The two lowest ⁵Pᵉ levels of Ar¹⁴⁺, by Lehmann's method

Ar¹⁴⁺ has four electrons around a clamped point nucleus of charge Z = 18. In the continuum, H = Σᵢ(pᵢ²/2 − 18/rᵢ) + Σᵢ<ⱼ 1/rᵢⱼ hartree. The sector ⁵Pᵉ has spin 2, L = 1 and even parity, with multiplets at E₁ ≤ E₂ ≤ …. Enclose E₁ and E₂.

Bounds and ranges are rounded outwards (lower ends down, upper ends up), with c and η rounded up. Gaps and the last table's ranges come from the printed numbers.

For a large nuclear charge Z, first-order perturbation theory gives:
order as Z → ∞ | configuration | energy | at Z = 18
1 | 1s2s2p² | −(7/8)Z² + 1.0691Z | −264.26
2 | 98.2% 1s2s2p3p, 1.3% 1s2p²3s and 0.5% 1s2p²3d | −(29/36)Z² + 0.8332Z | −246.00
3 | 97.9% 1s2p²3s, 1.1% 1s2s2p3p and 1.0% 1s2p²3d | −(29/36)Z² + 0.8765Z | −245.22

Lehmann's method needs a proved count of the ⁵Pᵉ levels below some ρ. Bazley's inequality 1/r₁₂ ≥ P(P r₁₂ P)⁻¹P gives solvable Hamiltonians below H, where P projects on pairs from a set of hydrogenic and compact Slater-type orbitals. All omitted orbitals of each l are lowered to the first of them (marked ≥) and feel no repulsion, so the lowest state that uses one is infinitely degenerate, and caps every bound.
orbitals | states | cap (core + omitted orbitals) | E₁ ≥ | E₂ ≥ | E₃ ≥
no repulsion | – | – | −283.5 | −261 | −261
1s–3s, 2p–3p, 3d | 36 | ⁴P° + ≥4p at −244.526 | −266.726 | −248.120 | −247.401
1s–3s, 2p–3p, 3d + 2 compact | 115 | ⁴P° + ≥4p at −243.852 | −265.648 | −247.234 | −246.533
1s–3s, 2p–3p, 3d + 5 compact | 496 | ⁴P° + ≥4p at −243.627 | −265.132 | −246.809 | −246.072
1s–3s, 2p–3p, 3d + 9 compact | 1992 | ⁴P° + ≥4p at −243.578 | −265.020 | −246.681 | −245.924
1s–3s, 2p–3p, 3d + 25 compact | 48249 | ⁴P° + ≥4p at −243.546 | −264.955 | −246.583 | −245.816

From above, 500 Gaussians exp(−Σ aᵢⱼ rᵢ·rⱼ) times one component of u × v, with u and v linear in the rᵢ, projected on ⁵Pᵉ, give E₁ ≤ −264.92666 and E₂ ≤ −246.5606. E₁ and E₂ are at least 18 apart; E₂ and E₃ are at least 0.74 apart. So exactly two levels lie below ρ = −245.816.

If (H − x)(H − ρ)/(H + c) is negative on a j-dimensional trial space, with H + c > 0, at least j levels lie between x and ρ. For normalized Ritz vectors ψᵢ with values Uᵢ, the inverse is needed only on Rᵢ = (H − Uᵢ)ψᵢ, and only from above (Goerisch). Split H into kinetic and potential energy, T + V. In this sector H ≥ −264.955, so a dilation gives 0.79T + V ≥ −264.955/0.79. Hence H + c ≥ 0.21(T + 40) for c = 343.8 ≥ 0.21 × 40 + 264.955/0.79. Heat kernels then give a matrix η ≥ ⟨Rᵢ,(T + 40)⁻¹Rⱼ⟩. As (ρ + c)/0.21 ≤ 467, level i loses about 467ηᵢᵢ/(ρ − Uᵢ) while that is well below the spacings. Otherwise a higher vector's loss can drag down the levels beneath it. The proved bounds solve the whole 2×2 problem, in ball arithmetic.
15 Gaussians (2.5 s):
  U₁ = −264.480, ‖R₁‖² = 13800, η₁₁ = 0.319, proved E₁ ≥ −328.9
  U₂ = −246.101, ‖R₂‖² = 13500, η₂₂ = 0.330, proved E₂ ≥ −271.3
50 Gaussians (11 s):
  U₁ = −264.906, ‖R₁‖² = 3960, η₁₁ = 0.0153, proved E₁ ≥ −265.281
  U₂ = −246.515, ‖R₂‖² = 4420, η₂₂ = 0.0327, proved E₂ ≥ −264.4
180 Gaussians (96 s):
  U₁ = −264.9258, ‖R₁‖² = 934, loss ≈ 467 × 8.42×10⁻⁴/19.1 = 0.021, proved E₁ ≥ −264.9464
  U₂ = −246.558, ‖R₂‖² = 995, loss ≈ 467 × 0.00165/0.742 = 1.0, proved E₂ ≥ −247.59
500 Gaussians (750 s):
  U₁ = −264.92666, ‖R₁‖² = 291, loss ≈ 467 × 7.51×10⁻⁵/19.1 = 0.0018, proved E₁ ≥ −264.92850
  U₂ = −246.5606, ‖R₂‖² = 326, loss ≈ 467 × 1.33×10⁻⁴/0.745 = 0.083, proved E₂ ≥ −246.6437

Lower bounds with 500 Gaussians, and gaps relative to binding energies of about 31.5 and 13.2:
method | E₁ | E₂
comparison Hamiltonian | −264.955 (0.090%) | −246.583 (0.17%)
Lehmann without the weight 1/(H + c) | −685 (1300%) | −280.1 (254%)
one vector, ρ = the next comparison level | −264.92856 (0.0060%) | −246.6437 (0.63%)
one vector, ρ = the bound just proved for the level above | −264.92857 (0.0061%) | −246.6437 (0.63%)
both vectors together | −264.92850 (0.0058%) | −246.6437 (0.63%)
For E₁, moving ρ from −246.583 to −245.816 by including the higher vector hardly changes the gap.

A core with L = 0 and even parity can't couple with a free electron to Pᵉ. The ⁵Pᵉ continuum starts at the lowest ⁴P° level of Ar¹⁵⁺, which a separate calculation puts in [−233.4076, −233.4072]. The best enclosures follow, with each binding energy also written as 112.5/ν². The last two columns are the trial states', and uncertified.
i | Eᵢ | Eᵢ − E₁ | binding | ν | ⟨Σrᵢ⟩ | repulsion
1 | [−264.92850, −264.92666] | 0 | [31.5190, 31.5213] | [1.889183, 1.889253] | 1.04 | 17.90
2 | [−246.583, −246.5606] | [18.343, 18.368] | [13.153, 13.176] | [2.9220, 2.9246] | 1.52 | 13.87